Sharing the kinetic energy among the terms of the potential −0.25/r^(3/2) + r³

In the continuum in three dimensions, H = −∇² + V(r) (ħ = 1, mass ½), with V(r) = −0.25/r^(3/2) + r³. Bound the lowest level E for ℓ = 0, ℓ = 2 and ℓ = 4 by splitting H into two one-term problems. Errors, in brackets, are relative to the kinetic energy.

Bounds are rounded outwards (lower ones down, upper ones up), and the scaled levels ε are rounded down. Errors come from the printed numbers.

Give each term a share x of T = −∇². The lowest level of a sum is at least the sum of the lowest levels, which by scaling are 0.00390625ε/x³ for −0.25/r^(3/2) and x^(3/5) ε for r³. Each ε is the level for coefficients of unit size. It depends on λ, where the centrifugal term is (λ² − ¼)/r². Validated node counts bound ε from below. The best shares make ⟨T⟩ equal in the pieces' own ground states. Next, λ²/r² can have its own shares y, so that a piece's kinetic part is proportional to x(−d²/dr² − 1/(4r²)) + yλ²/r², and its own λ is λ√(y/x). The best y make the pieces agree on ⟨1/r²⟩ too. Moments are uncertified, as is a piece's slack, which is its energy in the true state minus its lowest level. Errors are measured from the middle of the true level's interval.

For ℓ = 0, λ = 0.5, and the true level has 3.00202 < E < 3.00203, ⟨T⟩ ≈ 2.23 and ⟨1/r²⟩ ≈ 3.14. With ε = −0.29863 and 3.45056, equal shares give −0.009 + 2.277, or E ≥ 2.26 (33%), and ⟨T⟩ ≈ 0.0560 and 2.73. Shares 0.198 and 0.802 give −0.150 + 3.023, or E ≥ 2.87 (5.9%), with ⟨T⟩ ≈ 2.28 and 2.26, and ⟨1/r²⟩ ≈ 5.49 and 2.85. With both kinds of share:
term | x | y | own λ | ε | level | ⟨1/r²⟩ | share of slack
−0.25/r^(3/2) | 0.055 | 0.37 | 1.2968 | −0.0053527 | −0.1257 | 3.23 | 89%
r³ | 0.945 | 0.63 | 0.40825 | 3.21256 | 3.1053 | 3.23 | 11%
This sums to E ≥ 2.979 (1.0%), so y removes 83% of the error. The radial function exp(−½(r/b)²) has ⟨H⟩ ≈ 1.5/b² − 0.345684/b^(3/2) + 2.25676b³. At b = 0.821 that is 2.22538 − 0.46469 + 1.24886, so E ≤ 3.0096 (0.34%).

For ℓ = 2, λ = 2.5, and the true level has 8.981863 < E < 8.981864, ⟨T⟩ ≈ 5.54 and ⟨1/r²⟩ ≈ 0.618. With ε = −0.000197046 and 9.14901, equal shares give −6×10⁻⁶ + 6.036, or E ≥ 6.03 (53%), and ⟨T⟩ ≈ 0.0000369 and 7.24. Shares 0.0254 and 0.9746 give −0.0470 + 9.0089, or E ≥ 8.961 (0.38%), with ⟨T⟩ ≈ 5.55 and 5.55, and ⟨1/r²⟩ ≈ 0.780 and 0.616. With both kinds of share:
term | x | y | own λ | ε | level | ⟨1/r²⟩
−0.25/r^(3/2) | 0.0032 | 0.0313 | 7.8187 | −0.000000354427 | −0.042251 | 0.620
r³ | 0.9968 | 0.9687 | 2.4645 | 9.04099 | 9.023620 | 0.618
This sums to E ≥ 8.98136 (0.0091%), so y removes 98% of the error. The radial function r² exp(−½(r/b)^2.2) has ⟨H⟩ ≈ 4.3403164/b² − 0.1396081/b^(3/2) + 5.206034b³. At b = 0.885 that is 5.541596 − 0.167686 + 3.608584, so E ≤ 8.98250 (0.011%).

For ℓ = 4, λ = 4.5, and the true level has 15.419477 < E < 15.419478, ⟨T⟩ ≈ 9.36 and ⟨1/r²⟩ ≈ 0.371. With ε = −0.00000809249 and 15.5358, equal shares give −3×10⁻⁷ + 10.250, or E ≥ 10.24 (55%), and ⟨T⟩ ≈ 1.52×10⁻⁶ and 12.3. Shares 0.01 and 0.99 give −0.03161 + 15.44240, or E ≥ 15.4107 (0.094%), with ⟨T⟩ ≈ 9.48 and 9.36, and ⟨1/r²⟩ ≈ 0.435 and 0.371. With both kinds of share:
term | x | y | own λ | ε | level | ⟨1/r²⟩
−0.25/r^(3/2) | 0.0012 | 0.0114 | 13.870 | −0.0000000127422 | −0.028805 | 0.365
r³ | 0.9988 | 0.9886 | 4.4770 | 15.4592 | 15.448067 | 0.371
This sums to E ≥ 15.41926 (0.0023%), so y removes 98% of the error. The radial function r⁴ exp(−½(r/b)^2.2) has ⟨H⟩ ≈ 7.070315/b² − 0.0945185/b^(3/2) + 9.408167b³. At b = 0.869 that is 9.362659 − 0.116678 + 6.173968, so E ≤ 15.41995 (0.0050%).